28 free fermions in a polyomino of 14 squares

· · A B ·
· · C D E
F G H I J
K L M N ·

A to N are unit squares. Spinless fermions fill the lowest 28 levels λₙ of the continuum −∇² in their union, which has hard walls. Bound each level and the total energy. Which level is sin πx sin πy?

Bounds are rounded outwards (lower ones down, upper ones up). Gaps and percentages come from the printed bounds.

With area 14, the Li–Yau bound on the sum is 2π×28²/14 ≥ 351.8. Cutting the region into rectangles, and freeing each side that isn't entirely wall, lowers every level. A rectangle's levels are π² times the sum of (half-waves/length)² along x and y:

piece | size | hard on | levels/π²
ABCDHIMN | 2×4 | bottom, top | 0 + (1/4)² = 1/16; 0 + (1/2)² = 1/4; (1/2)² + (1/4)² = 5/16; (1/2)² + (1/2)² = 1/2; 0 + (3/4)² = 9/16; (1/2)² + (3/4)² = 13/16; 0 + 1 = 1; 1 + (1/4)² = 17/16; (1/2)² + 1 = 5/4; 1 + (1/2)² = 5/4; 0 + (5/4)² = 25/16; 1 + (3/4)² = 25/16; (1/2)² + (5/4)² = 29/16; 1 + 1 = 2; 0 + (3/2)² = 9/4; (3/2)² + (1/4)² = 37/16; (1/2)² + (3/2)² = 5/2; (3/2)² + (1/2)² = 5/2; too high: 1 + (5/4)² = 41/16
EJ | 1×2 | right, bottom, top | (1/2)² + (1/2)² = 1/2; (1/2)² + 1 = 5/4; (1/2)² + (3/2)² = 5/2; (3/2)² + (1/2)² = 5/2; too high: (3/2)² + 1 = 13/4
FGKL | 2×2 | left, bottom, top | (1/4)² + (1/2)² = 5/16; (3/4)² + (1/2)² = 13/16; (1/4)² + 1 = 17/16; (3/4)² + 1 = 25/16; (5/4)² + (1/2)² = 29/16; (1/4)² + (3/2)² = 37/16; too high: (5/4)² + 1 = 41/16

Hard partitions raise every level:

piece | size | levels/π²
ABCDHIMN | 2×4 | (1/2)² + (1/4)² = 5/16; (1/2)² + (1/2)² = 1/2; (1/2)² + (3/4)² = 13/16; 1 + (1/4)² = 17/16; (1/2)² + 1 = 5/4; 1 + (1/2)² = 5/4; 1 + (3/4)² = 25/16; (1/2)² + (5/4)² = 29/16; 1 + 1 = 2; (3/2)² + (1/4)² = 37/16; (1/2)² + (3/2)² = 5/2; (3/2)² + (1/2)² = 5/2; 1 + (5/4)² = 41/16; (3/2)² + (3/4)² = 45/16; 1 + (3/2)² = 13/4; (3/2)² + 1 = 13/4; (1/2)² + (7/4)² = 53/16; too high: (3/2)² + (5/4)² = 61/16
EJ | 1×2 | 1 + (1/2)² = 5/4; 1 + 1 = 2; 1 + (3/2)² = 13/4; too high: 2² + (1/2)² = 17/4
FGKL | 2×2 | (1/2)² + (1/2)² = 1/2; (1/2)² + 1 = 5/4; 1 + (1/2)² = 5/4; 1 + 1 = 2; (1/2)² + (3/2)² = 5/2; (3/2)² + (1/2)² = 5/2; 1 + (3/2)² = 13/4; (3/2)² + 1 = 13/4; too high: (1/2)² + 2² = 17/4

Crouzeix–Raviart levels μₙ on triangles of diameter at most h give 1/λₙ ≤ 1/μₙ + (0.1893h)² (Liu). This proves λ₃₁ ≥ 34, which lets the Lehmann–Goerisch method turn 30 piecewise polynomial Ritz functions into lower bounds. Level by level, there are four lower bounds and two upper ones:

n | ≥ cut | ≥ enclosing 5×4 box | ≥ Liu | ≥ Lehmann | ≤ Ritz | ≤ partitioned
1 | 0.61 | 1.01 | 1.98 | 1.99412 | 1.99414 | 3.09
2 | 2.46 | 2.19 | 3.37 | 3.38532 | 3.38533 | 4.94
3 | 3.08 | 2.86 | 4.75 | 4.77288 | 4.77289 | 4.94
4 | 3.08 | 4.04 | 5.54 | 5.56104 | 5.56105 | 8.02
5 | 4.93 | 4.16 | 7.65 | 7.68273 | 7.68275 | 10.49
6 | 4.93 | 5.94 | 7.89 | 7.93643 | 7.93645 | 12.34
7 | 5.55 | 6.02 | 10.27 | 10.33574 | 10.33576 | 12.34
8 | 8.01 | 6.93 | 10.93 | 10.99774 | 10.99777 | 12.34
9 | 8.01 | 7.13 | 11.28 | 11.34673 | 11.34675 | 12.34
10 | 9.86 | 8.78 | 12.26 | 12.32194 | 12.32195 | 12.34
11 | 10.48 | 9.10 | 13.63 | 13.71340 | 13.71342 | 15.43
12 | 10.48 | 10.26 | 14.79 | 14.89054 | 14.89056 | 17.89
13 | 12.33 | 10.48 | 15.84 | 15.94422 | 15.94424 | 19.74
14 | 12.33 | 11.44 | 17.33 | 17.48266 | 17.48269 | 19.74
15 | 12.33 | 11.86 | 17.56 | 17.71431 | 17.71435 | 19.74
16 | 15.42 | 12.33 | 19.60 | 19.73920 | 19.73921 | 22.83
17 | 15.42 | 13.42 | 19.60 | 19.79355 | 19.79359 | 24.68
18 | 15.42 | 14.82 | 21.88 | 22.10788 | 22.10797 | 24.68
19 | 17.88 | 15.42 | 22.97 | 23.23013 | 23.23022 | 24.68
20 | 17.88 | 15.81 | 23.48 | 23.75442 | 23.75455 | 24.68
21 | 19.73 | 16.18 | 24.29 | 24.56373 | 24.56386 | 25.30
22 | 22.20 | 16.67 | 24.94 | 25.19362 | 25.19388 | 27.76
23 | 22.82 | 17.00 | 25.41 | 25.68752 | 25.68778 | 32.08
24 | 22.82 | 18.97 | 26.76 | 27.10097 | 27.10130 | 32.08
25 | 24.67 | 19.73 | 28.32 | 28.63564 | 28.63637 | 32.08
26 | 24.67 | 19.76 | 28.99 | 29.32207 | 29.32311 | 32.08
27 | 24.67 | 19.96 | 30.12 | 30.51067 | 30.51213 | 32.08
28 | 24.67 | 21.73 | 31.30 | 31.70014 | 31.70365 | 32.70

Below, bracketing sums the cut and partitioned columns, and the finer Liu row and the last row sum theirs. The other rows are separate runs. Rows with a polynomial degree use Lehmann–Goerisch and Ritz, on meshes that are plain or graded towards the re-entrant corners. Liu's totals are compared with the last upper bound.

method | size | total ≥ | total ≤ | gap/upper | time
bracketing | 3 and 3 pieces | 376 | 554 | 32% | –
Liu, h = 0.35 | 636 edges | 425.2 | – | 13% | 0.1 s
Liu, h = 0.088 | 10608 edges | 482.7 | – | 0.97% | 3.0 s
degree 2 | 189 functions | no bound, as Ritz value 30 is 34.94 | 510.1 | – | 20 ms
degree 3 | 451 functions | 479.3 | 488.9 | 2.0% | 80 ms
degree 3, graded | 757 functions | 481.8 | 488.4 | 1.4% | 0.1 s
degree 5, graded | 3051 functions | 487.4193 | 487.4278 | 0.0017% | 0.4 s

The function sin πx sin πy vanishes on every grid line, so 2π² = 19.739… is an exact level. Only the enclosure of λ₁₆ contains it, so it is that level, and simple. It has 14 nodal domains, where Courant's theorem allows 16.